A gap from dropping squares of the density: one S–F σ bond and two lone pairs of the molecule FHS (SMILES FS)

The molecule FHS (SMILES FS). It lies in the xy plane. Bond lengths in Å: F–S 1.65. We keep 6 electrons in 4 localized RHF/cc-pVDZ orbitals, and freeze the other 20. Filled in the mean field: 1 = σ(F–S), 2 = p(F), 3 = pz(S). Empty: 4 = σ*(F–S).
H = Σ h_pq E_pq + ½ Σ (pq|rs) (E_pq E_rs − δ_qr E_ps), where E_pq = a†_p↑ a_q↑ + a†_p↓ a_q↓. It is defined by these rounded integrals, in millihartree, with h_pq = h_qp and (pq|rs) = (qp|rs) = (rs|pq). Any others are small, and are set to zero.
h11 = −3895, h22 = −3467, h33 = −2164, h44 = −2519, h12 = 1, h14 = −448, h24 = 18
(11|11) = 829, (11|22) = 715, (11|33) = 359, (11|44) = 563, (22|22) = 885, (22|33) = 279, (22|44) = 485, (33|33) = 480, (33|44) = 399, (44|44) = 491
(12|12) = 57, (13|13) = 9, (14|14) = 149, (24|24) = 19, (34|34) = 24
(11|14) = 165, (11|24) = −5, (22|12) = −1, (22|14) = 208, (22|24) = −9, (33|12) = 1, (33|14) = −60, (33|24) = 1, (44|12) = −3, (44|14) = 40, (44|24) = −2
(12|24) = 26, (13|34) = −13, (14|24) = −5

The aim is a proved window on the lowest singlet level of one symmetry, with a gap that comes from an operator below H whose levels can be written down. The exact low levels and their states were computed first, by diagonalization. No proof relies on them, but they were used to pose the problem, and help to choose the symmetry, where to start, which bounds to try or keep and when to stop. A ket such as |2u2d⟩ is the normalized, spin-adapted configuration with those occupations n1, n2, …, where u and d are single electrons that raise and lower the running spin by ½ (Condon–Shortley phases, creators in orbital order). Numbers are shown rounded, so 0.00 need not be exactly zero, and bounds are rounded outwards. Any number whose inputs aren't all shown comes from unrounded values, and a list of the lowest or largest may stop within a tie.

Setting up
Every term of H conserves the parity of n3. E₁ ≤ E₂ ≤ … are the levels of H on the 7 singlet configurations of 6 electrons with n3 even.
Measure energies from ⟨2220|H|2220⟩ = 2h11 + 2h22 + 2h33 + (11|11) + (22|22) + (33|33) + 4(11|22) + 4(11|33) + 4(22|33) − 2(12|12) − 2(13|13) = −2·3895 − 2·3467 − 2·2164 + 829 + 885 + 480 + 4·715 + 4·359 + 4·279 − 2·57 − 2·9 = −11578. The mean field of |2220⟩, F_pq = h_pq + Σ_r n_r [(pq|rr) − ½(pr|rq)], has F11 = −984, F22 = −651, F33 = −417 and F44 = 183, with the rest at most 2 in size.
The lowest diagonal energies:
  |2220⟩ at 0
  ⟨2u2d|H|2u2d⟩ = F44 − F22 − (22|44) + 2(24|24) = 183 + 651 − 485 + 2·19 = 387 (p(F) → σ*)
  ⟨2202|H|2202⟩ = 2F44 − 2F33 + (33|33) + (44|44) − 4(33|44) + 2(34|34) = 2·183 + 2·417 + 480 + 491 − 4·399 + 2·24 = 623 (pz(S)² → σ*²)
  ⟨u22d|H|u22d⟩ = F44 − F11 − (11|44) + 2(14|14) = 183 + 984 − 563 + 2·149 = 902 (σ → σ*)
  |2022⟩ at 1142, |ud22⟩ at 1336

A trial state for E₁
Let ψ be the normalized lowest state in a trial space of selected configurations, with the mean μ (an upper bound), the residual r = (H − μ)ψ and the variance σ² = |r|². Select |2220⟩. Then μ = 0.0 and σ² = 23200. Adding a configuration f, with residual r and Δ = H_ff − μ, should lower μ by the second-order gain √(Δ²/4 + r²) − Δ/2 ≈ r²/Δ. Each addition cancels its share of σ², but brings new residuals.
Candidates to add:
  |2202⟩: r = 24, Δ = 623, gain 0.92, share 2%
  |0222⟩ (σ² → σ*²): r = 149, Δ = 1700, gain 13, share 96%
Add |0222⟩, the best one of these for μ. Then μ = −12.96 and σ² = 1020. Instead, |2202⟩ gives μ = −0.9, σ² = 22500. If the first level is E and the second is at least β > μ, then ⟨(H − E)(H − β)⟩ ≥ 0 gives Temple's bound E ≥ μ − σ²/(β − μ), whose last term is the loss.

Dropping every square
For any occupations ν, put ρ_pp = n_p − ν_p and, for p < q, ρ_pq = E_pq + E_qp. With a and b running over these pairs, H = c + Σ u_a ρ_a + W, where W = ½ Σ (a|b) ρ_a ρ_b and u_pq = h_pq + Σ_r [ν_r (pq|rr) − ½(pr|rq)]. Any part of W with a positive definite matrix is a sum of squares and can be dropped, as in Onsager's argument.
Take ν from |2220⟩, so that u_pq = F_pq + ½ Σ_r (ν_r − 1)(pr|rq):
  u11 = −984 + ½(829 + 57 + 9 − 149) = −611
  u22 = −651 + ½(57 + 885 − 19) = −189.5
  u33 = −417 + ½(9 + 480 − 24) = −184.5
  u44 = 183 + ½(149 + 19 + 24 − 491) = 33.5
  u14 = 0 + ½(165 + 26 − 13 − 40) = 69
  u12 = 4, u24 = −2.5
There W has the mean ½ Σ (pq|pq)⟨ρ_pq²⟩ = 149 + 19 + 24 = 192, so c = −192. The rounded matrix (a|b) is positive definite, by an exact check, once 0.5 is added to each (pq|pq) with p < q. As ρ_pq² ≤ 4, this shows that W ≥ −½·0.5·4·6 = −6. That leaves the one-electron operator 1772 + Σ u_pq E_pq. Rotating the orbitals within each symmetry to diagonalize u turns its diagonal into −618.3, −189.5, −184.5 and 40.8. The lowest fillings in this sector:
  2220, one singlet: 1772 − 2·618.3 − 2·189.5 − 2·184.5 = −212.6
  2121, one singlet: −212.6 + 189.5 + 40.8 = 17.7
  2202, one singlet: −212.6 + 2·184.5 + 2·40.8 = 238.0
So E₁ ≥ −213 and E₂ ≥ 17. With β = 17, E₁ ≥ −12.96 − 1015/29.96 = −46.9.

Keeping squares within bonds
To keep more, split the orbitals into pieces, and keep back from W some squares within single pieces. Borrow ½ε ρ_pq² for each pair across pieces, with ε the least whole number that makes the rest positive definite given Σ ρ_pp = 0. For such a pair u ρ_pq − ½ε ρ_pq² ≥ −(|u| + ε) m, where m can be n_p + n_q, 2 or 4 − n_p − n_q, and we take these for ν_p + ν_q below, at and above 2. What remains is a sum of independent pieces, whose levels add.
The pieces are (1,4), orbital 2 and orbital 3. With nothing kept, ε = 1 and level 2 is β = 8, with three electrons in (1,4) and one electron in orbital 3. Each round scans a grid of multiples for each square, and a grid of changes to all of them at once. Each row is the best of one scan.
Changing these multiples of squares, with any others as they were (a negative one is borrowed):
  20(ρ14 − 0.4(ρ44 − ρ11))²: ε = 1, β = 36
  25(ρ11 + ρ44)²: ε = 1, β = 33
  10ρ22²: ε = 1, β = 8
  10ρ33²: ε = 1, β = 9
  15(ρ14 − 0.4(ρ44 − ρ11))², 10(ρ11 + ρ44)², 10ρ22² and 10ρ33²: ε = 1, β = 49
Keep 15(ρ14 − 0.4(ρ44 − ρ11))², 10(ρ11 + ρ44)², 10ρ22² and 10ρ33². Level 2 then has three electrons in (1,4) and one electron in orbital 3. Another round finds nothing worth keeping.
Keeping 15(ρ14 − 0.4(ρ44 − ρ11))² + 10(ρ11 + ρ44)² + 10ρ22² + 10ρ33², an exact check allows ε = 1. The pairs across pieces take c to −201 and the u_pp to −605, −183.5, −182.5 and 33.5. Each piece's levels, for 0, 1, 2, … electrons:
  (1,4): 1260; 629, 1293; singlets 20, 714, 1350 and triplet 648; 58, 722; 117
  orbital 2: 407; 193.5; 0
  orbital 3: 405; 192.5; 0
The lowest sums that can be a singlet:
  nothing excited: −201 + 20.1 + 0 + 0 = −180.9
  three electrons in (1,4) and one electron in orbital 3: −201 + 57.8 + 0 + 192.5 = 49.3
  three electrons in (1,4) and one electron in orbital 2: −201 + 57.8 + 193.5 + 0 = 50.3
So E₁ ≥ −181 and E₂ ≥ 49. With β = 49, E₁ ≥ −12.96 − 1015/62.0 = −29.4.
Keeping the Coulomb terms was also tried, and gives β = −27.5 in the best try (computed), so it isn't used. Treating the lowest few configurations exactly was also tried, and gives β = 268 in the best try (computed), but the simpler bounds above are kept.

Improving the trial state for E₁
Candidates to add:
  |2202⟩: r = 0.996·24 − 0.087·9 = 23.1, Δ = 636, gain 0.84, share 53%
  |2022⟩ (p(F)² → σ*²): r = 0.996·19 − 0.087·57 = 14, Δ = 1155, gain 0.17, share 19%
  |u22d⟩: r = 0.0867·177 = 15.3, Δ = 915, gain 0.26, share 23%
  |ud22⟩: r = 0.996·7.07 − 0.087·1.4 = 6.92, Δ = 1349, gain 0.0355, share 5%
Add |2202⟩, |2022⟩ and |u22d⟩, the best three of these for the window. Then μ = −14.22 and σ² = 50.2. So E₁ ≥ −14.22 − 50.2/63.2 = −15.02.

Result
So E₁ lies in [−15.02, −14.22], a window of 0.8. Diagonalization gives E₁ = −14.257 and E₂ = 349 (computed).
Temple's loss with each β, for the states with σ² = 1020 and 50.2:
  no squares kept, β = 17: 34 and 1.6
  squares within bonds, β = 49: 16 and 0.79
  the exact E₂, β = 349: 2.8 and 0.14

A second case: 5 electrons in a doublet, with the same Hamiltonian

The aim is a proved window on the lowest doublet level of one symmetry, with a gap that comes from an operator below H whose levels can be written down. Again the exact levels and states were used to pose the problem, and help to choose the symmetry, where to start, which bounds to try or keep and when to stop.

Setting up
Every term of H conserves the parity of n3. E₁ ≤ E₂ ≤ … are the levels of H on the 9 doublet configurations of 5 electrons with n3 odd.
Measure energies from ⟨22u0|H|22u0⟩ = 2h11 + 2h22 + h33 + (11|11) + (22|22) + 4(11|22) + 2(11|33) + 2(22|33) − 2(12|12) − (13|13) = −2·3895 − 2·3467 − 2164 + 829 + 885 + 4·715 + 2·359 + 2·279 − 2·57 − 9 = −11161. The mean field of |22u0⟩ has F11 = −1338.5, F22 = −930, F33 = −657, F44 = −204 and F14 = 53.5, with the rest at most 1 in size.
The lowest diagonal energies:
  |22u0⟩ at 0
  ⟨2udu|H|2udu⟩ = F44 − F22 − (22|44) + ½(24|24) = −204 + 930 − 485 + ½·19 = 250.5 (p(F) → σ*)
  ⟨2uud|H|2uud⟩ = F44 − F22 − (22|44) + 1.5(24|24) + (34|34) = −204 + 930 − 485 + 1.5·19 + 24 = 293.5
  ⟨u2du|H|u2du⟩ = F44 − F11 − (11|44) + 1.5(13|13) + ½(14|14) = −204 + 1338.5 − 563 + 1.5·9 + ½·149 = 659.5 (σ → σ*)
  |u2ud⟩ at 814.5

A trial state for E₁
Select |22u0⟩. Then μ = 0.0 and σ² = 28600.
Candidates to add:
  |u2ud⟩: r = −57.6, Δ = 814.5, gain 4.05, share 12%
  |u2du⟩: r = −51.6, Δ = 659.5, gain 4.0, share 9%
  |02u2⟩ (σ² → σ*²): r = 149, Δ = 1635, gain 13, share 78%
Add them all. Then μ = −22.07 and σ² = 339.

Dropping every square
Take ν from |22u0⟩, so that u_pq = F_pq + ½ Σ_r (ν_r − 1)(pr|rq):
  u11 = −1338.5 + ½(829 + 57 − 149) = −970
  u22 = −930 + ½(57 + 885 − 19) = −468.5
  u33 = −657 + ½(9 − 24) = −664.5
  u44 = −204 + ½(149 + 19 − 491) = −365.5
  u14 = 53.5 + ½(165 + 26 − 40) = 129
  u12 = 3, u24 = −3.5
There W has the mean ½ Σ (pq|pq)⟨ρ_pq²⟩ = ½·9 + 149 + 19 + ½·24 = 184.5, so c = −184.5. The rounded matrix (a|b) is positive definite, by an exact check, once 0.5 is added to each (pq|pq) with p < q. As ρ_pq² ≤ 4, this shows that W ≥ −½·0.5·4·6 = −6. That leaves the one-electron operator 3351 + Σ u_pq E_pq. Rotating the orbitals within each symmetry to diagonalize u turns its diagonal into −996.4, −468.5, −664.5 and −339.1. The lowest fillings in this sector:
  2210, one doublet: 3351 − 2·996.4 − 2·468.54 − 664.5 = −243.4
  2111, two doublets: −243.4 + 468.54 − 339.06 = −113.9
  2012, one doublet: −243.4 + 2·468.54 − 2·339.06 = 15.6
So E₁ ≥ −244 and E₂ ≥ −114. With β = −114, which isn't above μ, there's no bound yet.

Keeping the Coulomb terms
For a diagonal bound, keep back C = ½κ Σ (pp|qq) ρ_pp ρ_qq − ½η Σ ρ_pp² from W, and borrow ½ε ρ_pq² for each p < q, with ε large enough that the rest is positive definite given Σ ρ_pp = 0. Since ρ_pq is at most m = 2 − |n_p + n_q − 2| in size, H is at least the diagonal B = c + Σ u_pp ρ_pp + C − Σ |u_pq| m − ½ε Σ m². Scan 21 pairs of κ and η. With β for level 2 of B, these rows have the best pair and some others:
  κ = 0 and η = 0: ε = 0.5, β = −224
  κ = 0.5 and η = 20: ε = 33.5, β = −390
  κ = 0.5 and η = 40: ε = 19, β = −301.5
  κ = 0.5 and η = 80: ε = 0.5, β = −203
  κ = 0.5 and η = 160: ε = 0.5, β = −283
  κ = 0.8 and η = 80: ε = 112.5, β = −982
  κ = 1 and η = 80: ε = 408.5, β = −3161
With κ = 0.5 and η = 80, an exact check allows ε = 0.5, and B is lowest in this sector for these occupations:
  2210, one doublet: −184.5 + 0 + 0 − 265 − 2.75 = −452.25
  2111, two doublets: −184.5 + 103 + 21.5 − 139 − 3.75 = −202.75
  2012, one doublet: −184.5 + 206 + 86 − 13 − 2.75 = 91.75
So E₁ ≥ −453 and E₂ ≥ −203. With β = −203, which isn't above μ, there's no bound yet.

Giving the squares back to the lowest configurations
On |22u0⟩, |2uud⟩, |2udu⟩ and |20u2⟩, B is −452, −203, −203 and 92, whereas H_ff is 0, 293.5, 250.5 and 926. On the rest, B ≥ 120. Of three such sets of lowest configurations that were tried, this one best combines a wide gap with a small matrix.
Let i and j run over a model space, and on the span of the other configurations let H be at least a diagonal matrix with entries b_f > e. Completing the square in their amplitudes folds them into the effective Hamiltonian M_ij = H_ij − Σ_f H_if H_fj/(b_f − e) (Löwdin's partitioning). As H − e has no more negative eigenvalues than M − e, and M falls as e rises, level k is at least the lesser of e and M's k-th eigenvalue.
Fold into |22u0⟩, |2uud⟩, |2udu⟩ and |20u2⟩, with b_f = B_f and e = 115. This e is a round value near the best one, which was found numerically. The largest terms:
  |u2ud⟩: couplings −58, −5.5, −4.3, 32; H_ff = 814.5, b_f − e = 5.25
  |u2du⟩: couplings −52, −4.3, −0.50, 18; H_ff = 659.5, b_f − e = 5.25
  |uud2⟩: couplings 0, −28, 71, 0; H_ff = 1090.5, b_f − e = 255
  |udu2⟩: couplings 7.1, −116, −80, 1.4; H_ff = 1195.5, b_f − e = 255
  |02u2⟩: couplings 149, 0, 0, 57; H_ff = 1635, b_f − e = 517
Then:
  M11 = 0 − 57.6²/5.25 − 51.6²/5.25 − 149²/517 − … = −1182
  M22 = 293.5 − 116²/255 − 5.5²/5.25 − 4.3²/5.25 − … = 228
  M33 = 250.5 − 80²/255 − 71²/255 − 4.3²/5.25 − … = 202
  M44 = 926 − 32²/5.25 − 18²/5.25 − 57²/517 − … = 662
  M14 = 19 + 58·32/5.25 + 52·18/5.25 − 149·57/517 + … = 532
M's lower triangle:
  |22u0⟩: −1182
  |2uud⟩: −100, 228
  |2udu⟩: −50, −38, 202
  |20u2⟩: 532, 41, 24, 662
Its eigenvalues are −1334, 182, 257 and 805. So E₂ ≥ 115. With β = 115, E₁ ≥ −22.068 − 339/137 = −24.55.
Keeping squares within bonds was also tried, and gives β = −207 (computed), so it isn't used.

Improving the trial state for E₁
Candidates to add:
  |20u2⟩ (p(F)² → σ*²): r = 0.990·19 − 0.095·57 + 0.068·32 + 0.073·18 = 16.9, Δ = 948, gain 0.30, share 84%
  |udu2⟩ (σ p(F) → σ*²): r = 0.990·7.1 + 0.068·2.6 + 0.073·1.5 = 7.3, Δ = 1218, gain 0.044, share 16%
Add |20u2⟩, the best one of these for the window. Then μ = −22.370 and σ² = 53.1. So E₁ ≥ −22.370 − 53.1/137 = −22.758. Instead, |udu2⟩ gives μ = −22.112, σ² = 285.3, E₁ ≥ −24.193.

Result
So E₁ lies in [−22.758, −22.37], a window of 0.388. Diagonalization gives E₁ = −22.4140 and E₂ = 235 (computed).
Temple's loss with each β, for the states with σ² = 339 and 53.1:
  no squares kept, β = −114: no bound
  Coulomb terms, β = −203: no bound
  folding, β = 115: 2.5 and 0.39
  the exact E₂, β = 235: 1.3 and 0.21